Is there a gap in a chain of 4 species with biased exchange?

Each site of an infinite chain has the states |0⟩, |1⟩, |2⟩, |3⟩, and H = Σhᵢ, where hᵢ acts on 2 consecutive sites as P₁ + P₂ + P₃ + P₄ + P₅ + P₆ + (1/4)P₇, with orthogonal projectors on
P₁: 2|01⟩ − 3|10⟩
P₂: |02⟩ − 3|20⟩
P₃: |03⟩ − 2|30⟩
P₄: |12⟩ − 2|21⟩
P₅: |13⟩ − 2|31⟩
P₆: |23⟩ − 4|32⟩
P₇: |33⟩
Bound Δ, the infimum of the positive spectrum over all finite defects and domain walls between zero-energy states.

All bounds are rounded outwards (lower ones down, upper ones up). The factor after “at least” comes from the printed bounds, and is rounded down.

The moves conserve the counts N(1), N(2) and N(3). Up to period 3, the repeating patterns on which no term acts are 0, 1 and 2.

Upper bounds. H maps a finite defect in such patterns only to other shapes and positions of it, and any positive level among these is at least Δ (z is the Bloch phase per step, tried at ±1). A search of hundreds of defects for low levels gave these examples:
- …000 2 000… only hops, in steps of 1. On it 10H = 10 − 3z − 3z⁻¹. At z = 1 this is 2/5.
- …000 3 000… only hops, in steps of 1. On it 5H = 5 − 2z − 2z⁻¹. At z = 1 this is 1/5.
- …000 1 000… only hops, in steps of 1. On it 13H = 13 − 6z − 6z⁻¹. At z = 1 this is 1/13.

On 3 sites, h₁+h₂ splits the strings on which it acts into connected classes. Those with the lowest nonzero levels are:
001 010 100 (and 1 more with this spectrum): [[4,−6,0], [−6,13,−6], [0,−6,9]]/13, eigenvalues 0, 7/13, 19/13
003 030 300 (and 3 more with this spectrum): [[1,−2,0], [−2,5,−2], [0,−2,4]]/5, eigenvalues 0, 3/5, 7/5
013 031 103 130 301 310 (and 1 more with this spectrum): [[33,−26,−30,0,0,0], [−26,65,0,0,−26,0], [−30,0,58,−26,0,0], [0,0,−26,65,0,−26], [0,−26,0,0,72,−30], [0,0,0,−26,−30,97]]/65, eigenvalues 0, 3/5 (×2), 7/5 (×2), 2
023 032 203 230 302 320: [[27,−40,−51,0,0,0], [−40,194,0,0,−68,0], [−51,0,187,−68,0,0], [0,0,−68,146,0,−40], [0,−68,0,0,153,−51], [0,0,0,−40,−51,313]]/170, characteristic polynomial x(x − 2)(425x² − 850x + 351)², eigenvalues 0, (85 − √1258)/85 (×2), (85 + √1258)/85 (×2), 2
033 303 330 (and 1 more with this spectrum): [[9,−8,0], [−8,20,−8], [0,−8,21]]/20, characteristic polynomial 400x³ − 1000x² + 661x − 93, eigenvalues 0.192, 0.804, 1.50
233 323 332: [[21,−16,0], [−16,68,−16], [0,−16,81]]/68, characteristic polynomial 4624x³ − 11560x² + 8125x − 1317, eigenvalues 0.231, 0.902, 1.37
333: 1/2

Lower bounds. Let εₘ be the least nonzero level of m consecutive terms with open ends. Terms more than 1 apart commute, so their products are ≥ 0, and ‖h‖ ≤ 1. Squaring the block and adding its translates, as Knabe did, then gives Δ ≥ (mεₘ − 1)/(m − 1), which no length below makes positive. Gosset and Mozgunov's weights j(m + 1 − j) on the terms give (35/32)(ε₅ − 1/7) at m = 5. A semidefinite program also finds a γ for which H² − γH splits into positive m-term pieces and positive distant products, so Δ ≥ γ.
m | largest matrix | εₘ ≥ | in the class of | Gosset–Mozgunov | unknowns in the program | γ | seconds
2 | 6 | 0.1923 | 033 | none | 7 | 0.0769230 | 0.07
3 | 24 | 0.1733 | 0033 | none | – | not run | 0.03
4 | 60 | 0.1657 | 00033 | none | – | not run | 0.08
5 | 180 | 0.1623 | 000033 | 0.0212 | – | not run | 0.3

A short certificate, checked exactly, is M = {h₁,h₂} + ΣᵢΣ_P aᵢ(P) g(P) Pᵢ ≥ 0, where h = Σg(P) P:
projector | g | a₁, a₂ | g − Σa
P₁ | 1 | 6/13, 6/13 | 1/13
P₂, P₃, P₄, P₅, P₆ | 1 | 1/2, 11/26 | 1/13
P₇ | 1/4 | −1/2, 35/52 | 1/13
The anticommutators have total weight 1 at distance 1, as in H², and farther terms commute and have products ≥ 0. So the translates of M add up to at most H² − (1/13)H, and Δ ≥ 1/13. On each class of connected states on which a term acts, M is
001 010 100 (and 1 more with this spectrum): [[24,−60,36], [−60,150,−90], [36,−90,54]]/169, eigenvalues 0 (×2), 228/169
002 020 200 (and 1 more with this spectrum): [[55,−204,117], [−204,794,−546], [117,−546,585]]/1300, characteristic polynomial x(65000x² − 71700x + 7189), eigenvalues 0, 0.112, 0.992
003 030 300 (and 3 more with this spectrum): [[55,−162,104], [−162,493,−338], [104,−338,260]]/650, characteristic polynomial x(32500x² − 40400x + 1407), eigenvalues 0, 0.0359, 1.21
012 021 102 120 201 210: eigenvalues 0, 0.0752, 0.0849, 1.04, 1.06, …
013 031 103 130 301 310: eigenvalues 0, 0.0285, 0.0359, 1.19, 1.21, …
023 032 203 230 302 320: eigenvalues 0, 0.0248 (×2), 1.25 (×2), 38/13
033 303 330 (and 1 more with this spectrum): [[1915,−1976,832], [−1976,4184,−3064], [832,−3064,3190]]/5200, eigenvalues 0.0379, 0.298, 1.45
123 132 213 231 312 321: characteristic polynomial x(13x − 38)(32500x² − 40400x + 1407)², eigenvalues 0, 0.0359 (×2), 1.21 (×2), 38/13
223 232 322: [[187,−852,416], [−852,4045,−2548], [416,−2548,3536]]/7514, eigenvalues 0, 0.171, 0.863
233 323 332: eigenvalues 0.124, 0.360, 1.09
333: 35/208

The certificate meets the last defect's level, so Δ = 1/13 exactly. The level ε₅ exceeds Δ by a factor of at least 2.1.